Three neutrons in the 0g9/2 shell with a delta force: bounds on the ground state

Three neutrons occupy one j = 9/2 orbit, a finite basis of 10 states, as in the simplest model of ⁷¹Ni on a ⁶⁸Ni core. In MeV,
H = −2 n₀ − 0.48 n₂ − 0.25 n₄ − 0.15 n₆ − 0.08 n₈,
where n_J counts the pairs of angular momentum J = 0, 2, …, 8. The pair energies are those of an attractive contact force, scaled and rounded. Bound E, the lowest of the ten levels with any total spin I.

After allowing for any numerical error, bounds are rounded outwards (lower ones down, upper ones up), and the certificate's collected terms down. Gaps and percentages come from the printed numbers.

⟨H⟩ depends only on the mean n_J ≥ 0, so minimizing it under any conditions that every state obeys bounds E from below. There are 3·2/2 = 3 pairs, so E ≥ 3·(−2) = −6. That minimum has n₀ = 3.

The square of the rank-k multipole operator (k = 1, …, 9) can't be negative. Recoupled into pairs, it is G_k = 3 + 2 Σ R_k(J) n_J ≥ 0, with R_k(J) = −10{9/2 9/2 J; 9/2 9/2 k} (a 6j symbol). With v particles unpaired (the seniority), the quasi-spin Casimir gives n₀ = (3 − v)(9 − v)/20. The levels divide into 1 with v = 1 and 9 with v = 3, so n₀ ≤ 4/5.

Of these 10 inequalities the minimum violates six. Each step imposes the violated one that raises the bound most. Only the closest runners-up are named, and bounds come from the unrounded minima.
1. Imposing n₀ ≤ 4/5 gives E ≥ −2.656, at n₀ = 4/5 and n₂ = 11/5. In its place, G₉ (which was −3.0) would give −3.196, G₁ (which was −3.0) would give −4.020 and G₃ (which was −3.0) would give −4.131.
2. G₁ = 3 − (198 n₀ + 174 n₂ + 118 n₄ + 30 n₆ − 90 n₈)/99 is −37/15 there. Imposing G₁ ≥ 0 gives E ≥ −2.286, at n₀ = 4/5, n₂ = 51/40 and n₈ = 37/40. In its place, G₉ (which was −1.0) would give −2.382 and G₃ (which was −0.13) would give −2.636.
3. G₃ = 3 − (858 n₀ + 299 n₂ − 347 n₄ − 160 n₆ + 420 n₈)/429 is −0.394 there. Imposing G₃ ≥ 0 gives E ≥ −2.250, at n₀ = 4/5, n₂ = 79/70, n₆ ≈ 0.322 and n₈ ≈ 0.749.
Now all 10 hold. For a certificate, subtract the conditions with rounded multipliers, collect terms, and give all 3 pairs the lowest coefficient:
H ≥ H − 1.36 (4/5 − n₀) − 0.16 G₁ − 0.0914 G₃
≥ −1.8422 − 0.1372 n₀ − 0.1351 n₂ − 0.1333 n₄ − 0.1357 n₆ − 0.1360 n₈
≥ −1.8422 − 3·0.1372 ≥ −2.254. The unrounded certificate, which isn't printed, proves the stronger −2.250.
Leaving out one group at a time, the linear program falls to −3.000 without seniority and to −2.656 without the odd-rank G_k, and can spare the even-rank G_k.

Trial states in this sector bound E from above. The one of seniority 1, with n_J ≈ 0.80, 0.25, 0.45, 0.65, 0.85, gives E ≤ −1.997. The best vector in 10 determinants (3 ms), with n_J ≈ 0.80, 0.25, 0.45, 0.65, 0.85, gives E ≤ −1.998. The best vector's excess of 0.256 MeV over −2.254 comes from the certificate's terms (multiplier times value in the unrounded state), led by 0.16·1.00 for G₁ (63%) and 0.0914·1.00 for G₃ (36%).

For O of the form a†a†a† (T1) or a†a†a (T2), the three-body terms of O†O + OO† ≥ 0 cancel, which leaves 22 matrix conditions on the n_J, of size ≤ 5. Step 3 violates seven, above all T2 at rank 15/2. That one implies −93 n₀ − 50 n₂ + 189 n₄ + 127 n₆ + 30 n₈ ≥ 0, where step 3 has −67, and this cut alone gives −2.214. With all 22, a minimum (uncertified) has n_J ≈ 0.80, 0.84, 0.33, 0.30, 0.73.
conditions | E ≥ | gap | time
sum rules | −6.000 | 300% | <1 ms
linear program | −2.250 | 19% | <1 ms
+ T1 | −2.250 | 19% | 10 ms
+ T2 | −2.189 | 14% | 30 ms
Gaps to the upper bound are shares of the 1.334 MeV of binding below −0.664, the mean energy of all states. So −2.189 ≤ E ≤ −1.998 MeV, with the lower bound from the T2 row, whose own certificate isn't printed.

At fixed I, Σ J(J + 1) n_J is fixed too, and each spin gets its own two lower bounds and upper bound. Here are eight of them.
I | levels | linear program | + T1, T2 | E ≤
3/2 | 1 | −1.08 | −1.00 | −0.66
5/2 | 1 | −1.05 | −1.00 | −0.78
7/2 | 1 | −1.01 | −0.97 | −0.94
9/2 | 2 | −2.10 | −2.06 | −1.99
11/2 | 1 | −0.89 | −0.85 | −0.67
13/2 | 1 | −0.81 | −0.77 | −0.68
15/2 | 1 | −0.72 | −0.67 | −0.44
17/2 | 1 | −0.61 | −0.56 | −0.42
The ground state lies at or below −1.99. Run on all 9 possible spins, listed or not, the linear program proves that it has I = 9/2, the least bound among the rest being −1.08 at I = 3/2. The least of all the spins' bounds, at I = 9/2, sharpens the result to E ≥ −2.06 MeV.